An off-centre donor in a flat parabolic dot

The confinement has ω_x = 1 and ω_y = 1. In effective atomic units and without spin, H = ½p² + ½(x − 0.5)² + ½y² − 1/r. Enclose E, the lowest level with odd parity under y → −y, in the 2D continuum.

Bounds, including intermediate ones, are rounded outwards (lower ones down, upper ones up). Gaps and percentages come from the printed numbers.

Expanded, H = H₀ − 1/r with H₀ = ½p² + ½r² − ½x + 0.125. Its normal modes have Ω = 1 along x; Ω = 1 along y, with one quantum of 1 for the odd parity. So its spectrum in the sector starts at E₀ = 2.

Dropping the harmonic terms leaves the Coulomb level n = 3/2, so E ≥ −2/9. Giving 0.205p² to the attraction puts its level n = 3/2 at −(2/9)/0.41. Then H₀ − 0.205p² starts at 2·√0.59 ≥ 1.5362. Together, E ≥ 0.9941. From above, the trial function r e^(−λr) with n, abs(m) = 3/2, 1 has ⟨H⟩ = 0.5λ² − (2/3)λ + 0.125 + 2.5/λ², and λ = 1.7 gives E ≤ 1.3018.

To prove E ≥ ε, show that H − ε has no negative eigenvalue. For a share t of the kinetic energy, write H − ε = [t(p² + λ²)/2 − 1/r] + W. The bracket is diagonal in the Sturmians, which are Coulomb functions with the common exponent λ and ⟨1/r⟩ = 1. Its entries are tλn − 1, with n = radial nodes + |m| + ½, so only the first few are negative. If W ≥ 0, then W ≥ WP(PWP)⁻¹PW for any projector P (Aronszajn), and with P on a few Sturmians that leaves a finite matrix. For one function φ, with w = ⟨s, Wφ⟩ on each Sturmian s, the determinant changes sign, so that one negative eigenvalue is lifted, if ⟨φ, Wφ⟩ + Σw²/(tλn − 1) < 0. Sturmians left out of a table have w = 0.

Take t = 0.3, λ = 2 and ε = 1.073. Then H₀ − 0.15p² starts at 2·√0.7 ≥ 1.6733. That is at least ε + tλ²/2 = 1.673, so W ≥ 0. For the single Sturmian φ with n, abs(m) = 3/2, 1,
  Wφ = [2.1/r − 2.948 + ½r² − ½x]φ.
The table has each operator's element between s and φ at λ = 1. By scaling, w is their sum with the weights −2.948/2 = −1.474, 0.5/2³ = 0.0625 and −0.5/2² = −0.125, plus 2.1 for s = φ.
s (n, abs(m)) | overlap | r² | x | w | tλn − 1 | w²/(tλn − 1)
3/2, 1 | 3/2 | 15/2 | 0 | 0.3578 | −0.1 | −1.280
5/2, 1 | −√3/2 | −15√3/2 | 0 | 0.4646 | 0.5 | 0.4317
5/2, 2 | 0 | 0 | 5√3/4 | −0.2706 | 0.5 | 0.1464
7/2, 1 | 0 | 15√6/4 | 0 | 0.5741 | 1.1 | 0.2996
7/2, 2 | 0 | 0 | −√15/4 | 0.1210 | 1.1 | 0.01331
9/2, 1 | 0 | −3√10/4 | 0 | −0.1482 | 1.7 | 0.01292
The last column and ⟨φ, Wφ⟩ = 0.3578 add up to −0.018 < 0. That lifts the bracket's only negative entry, so E ≥ 1.073.

Now P takes all Sturmians with n ≤ N. The upper bound is Rayleigh–Ritz's in the same shells, with its own λ, and both are checked in interval arithmetic.
N | functions | λ | t | lower | upper | gap/binding | seconds, given λ
3/2 | 1 | 2 | 0.3 | 1.073 | 1.31 | 0.26 | 0.01
5/2 | 3 | 2.7 | 0.1954 | 1.0813 | 1.141 | 0.065 | 0.02
7/2 | 6 | 3.5 | 0.128 | 1.0836 | 1.102 | 0.020 | 0.02
11/2 | 15 | 3.5 | 0.1276 | 1.08649 | 1.08762 | 0.0012 | 0.03
15/2 | 28 | 3.5 | 0.1275 | 1.08663 | 1.086821 | 2.1e-4 | 0.03
21/2 | 55 | 3.5 | 0.1275 | 1.0867723 | 1.08677658 | 4.7e-6 | 0.05
29/2 | 105 | 5 | 0.067 | 1.086776167 | 1.086776182 | 1.6e-8 | 0.03
The binding energy obeys 0.913223818 ≤ E₀ − E ≤ 0.913223833, and relative gaps use its lower end. The earlier lower bounds fall short of the best upper one by 143% (free atom), 10% (shared kinetic energy) and 1.5% (one-function projection). For a host like CdTe (mass 0.1, permittivity 10) the energy unit is 27.2 meV, so this level lies about 24.8 meV below E₀.

Keeping only the lowest angular momenta, at N = 15/2 and the same λ, with t searched afresh:
max abs(m) | its weight in ψ at N = 29/2 (uncertified) | lower | upper
1 | 0.9397 | 1.071 | 1.165
2 | 0.0585 | 1.08649 | 1.0907
3 | 0.0017 | 1.08663 | 1.08694
4 | 3.3e-5 | 1.08663 | 1.086823
5 | 4.7e-7 | 1.08663 | 1.086821

The best Ritz function's moments (uncertified), with the first trial's in brackets, are ⟨1/r⟩ ≈ 1.00 (1.13), ⟨x²⟩ ≈ 0.510 (0.433), ⟨y²⟩ ≈ 1.19 (1.30) and ⟨x⟩ ≈ 0.317 (0).

Other levels, bounded the same way:
sector | level | lower | upper | level − E ≥ | ≤
even in y | 1 | −1.72331 | −1.72330 | −2.81009 | −2.81007

Varying the offset, which leaves E₀ the same:
offset | binding at least | at most
0.05 | 0.95988 | 0.95989
0.3 | 0.94307 | 0.94314
0.5 | 0.91322 | 0.91323
0.65 | 0.88222 | 0.88223